Bound states of a network with six attractive vertices and four leads

The wires are BD, CE, DF, FH of length 1; AB, AC, AG, FG of length 2. Half-infinite leads start at B, D, G and H. A continuous ψ has the energy ∫ψ′² + Σαψ(vertex)², with α = −3/2 at B, D and H; α = −1/2 at C, F and G; α = 0 at A and E. Count the levels λ = −κ² below the continuum, and bound them.

Bounds on λ and κ are rounded outwards (lower ones down, upper ones up), and for the supersolution κ coth κℓ is rounded down and κ/sinh κℓ up. Percentages and factors come from the printed bounds, and are rounded up.

For given vertex values, named after the vertices, the least energy is approached with ψ linear on the wires and nearly constant on the leads:

3A²/2 + C² + D²/2 + E² + 2F² + G²/2 − H²/2 − AB − AC − AG − 2BD − 2CE − 2DF − FG − 2FH
= (E − C)² − (1/2)(H + 2F)² + (1/2)(D − 2B − 2F)² − 2(B + A/4 + F)² + 4(F + A/8 − G/8)² + (7/16)(G − A)² + (9/8)(A − 4C/9)² − (2/9)C².

With three negative squares, there are exactly three negative levels.

Cutting every wire at its midpoint lowers all levels, and forcing ψ = 0 at a vertex's neighbours raises the lowest. Either way, each attractive vertex is left at the centre of a star, whose κ solves one equation.

vertex | cut star | pinned star
B | κ[1 + tanh(κ/2) + tanh(κ)] = 3/2, κ ≤ 0.752 | unbound: Σ1/ℓ = 3/2 ≥ 3/2
C | κ[tanh(κ/2) + tanh(κ)] = 1/2, κ ≤ 0.602 | unbound: Σ1/ℓ = 3/2 ≥ 1/2
D | κ[1 + 2 tanh(κ/2)] = 3/2, κ ≤ 0.838 | unbound: Σ1/ℓ = 2 ≥ 3/2
F | κ[2 tanh(κ/2) + tanh(κ)] = 1/2, κ ≤ 0.514 | unbound: Σ1/ℓ = 5/2 ≥ 1/2
G | κ[1 + 2 tanh(κ)] = 1/2, κ ≤ 0.312 | unbound: Σ1/ℓ = 1 ≥ 1/2
H | κ[1 + tanh(κ/2)] = 3/2, κ ≤ 1.021 | κ[1 + coth(κ)] = 3/2, κ ≥ 0.437

So −1.05 ≤ λ₁ ≤ −0.190.

For given vertex values, the least energy plus κ²∫ψ² is a quadratic form. Its matrix Q has the diagonal α + κ×(leads) + Σκ coth κℓ and the off-diagonals −κ/sinh κℓ. At κ = 0.77, (κ coth κℓ, κ/sinh κℓ) is (1.190, 0.908) for ℓ = 1; (0.844, 0.347) for ℓ = 2. Rounded down and applied to (7, 36, 4, 49, 4, 53, 11, 105), Q gives

A: 2.532×7 − 0.347×(36 + 4 + 11) = 0.027
B: 1.304×36 − 0.347×7 − 0.908×49 = 0.023
C: 1.534×4 − 0.347×7 − 0.908×4 = 0.075
D: 1.650×49 − 0.908×(36 + 53) = 0.038
E: 1.190×4 − 0.908×4 = 1.128
F: 2.724×53 − 0.908×(49 + 105) − 0.347×11 = 0.723
G: 1.958×11 − 0.347×(7 + 53) = 0.718
H: 0.460×105 − 0.908×53 = 0.176

Such a positive vector with no negative row (a supersolution) makes Q positive semidefinite, so λ₁ ≥ −0.5929. In general Q has one negative pivot for each level below −κ². Take the pivots from A to H.

At κ = 0.768 they are 2.53, 1.25, 1.48, 0.987, 0.633, 1.89, 1.82, 0.0015, and at 0.767 the negative one is H's −0.0016, so −0.5899 ≤ λ₁ ≤ −0.5882.
At κ = 0.524 they are 2.01, 0.698, 1.16, −0.118, 0.386, 8.46, 1.36, 0.0029, and at 0.523 the negative ones are D's −0.12 and H's −0.0018, so −0.2746 ≤ λ₂ ≤ −0.2735.
At κ = 0.288 they are 1.66, 0.235, 0.869, −3.67, 0.021, 0.957, −0.369, 0.126, and at 0.287 the negative ones are D's −3.7, G's −0.56 and H's −0.051, so −0.08295 ≤ λ₃ ≤ −0.08236.

Against those upper bounds, κ² of the deepest cut stars overstates the binding energies by at most 78%, a factor of 2.6 and a factor of 6.9, and the supersolution, with κ set just above the numerical ground state's, overstates the first by at most 0.80%.

With R the inverse of the zero-energy form's matrix, changing one α by −1/Rᵥᵥ makes that form singular, and a level passes through zero.

vertex | α | Rᵥᵥ | the count becomes
A | 0 | 0 | 3 for every α
B | −3/2 | −3/14 | 2 for α ≥ 19/6 ≈ 3.17
C | −1/2 | −9/2 | 2 for α ≥ −5/18 ≈ −0.278
D | −3/2 | 0 | 3 for every α
E | 0 | −7/2 | 2 for α ≥ 2/7 ≈ 0.286
F | −1/2 | 2/7 | 4 for α < −4
G | −1/2 | 16/7 | 4 for α < −15/16 ≈ −0.938
H | −3/2 | −6/7 | 2 for α ≥ −1/3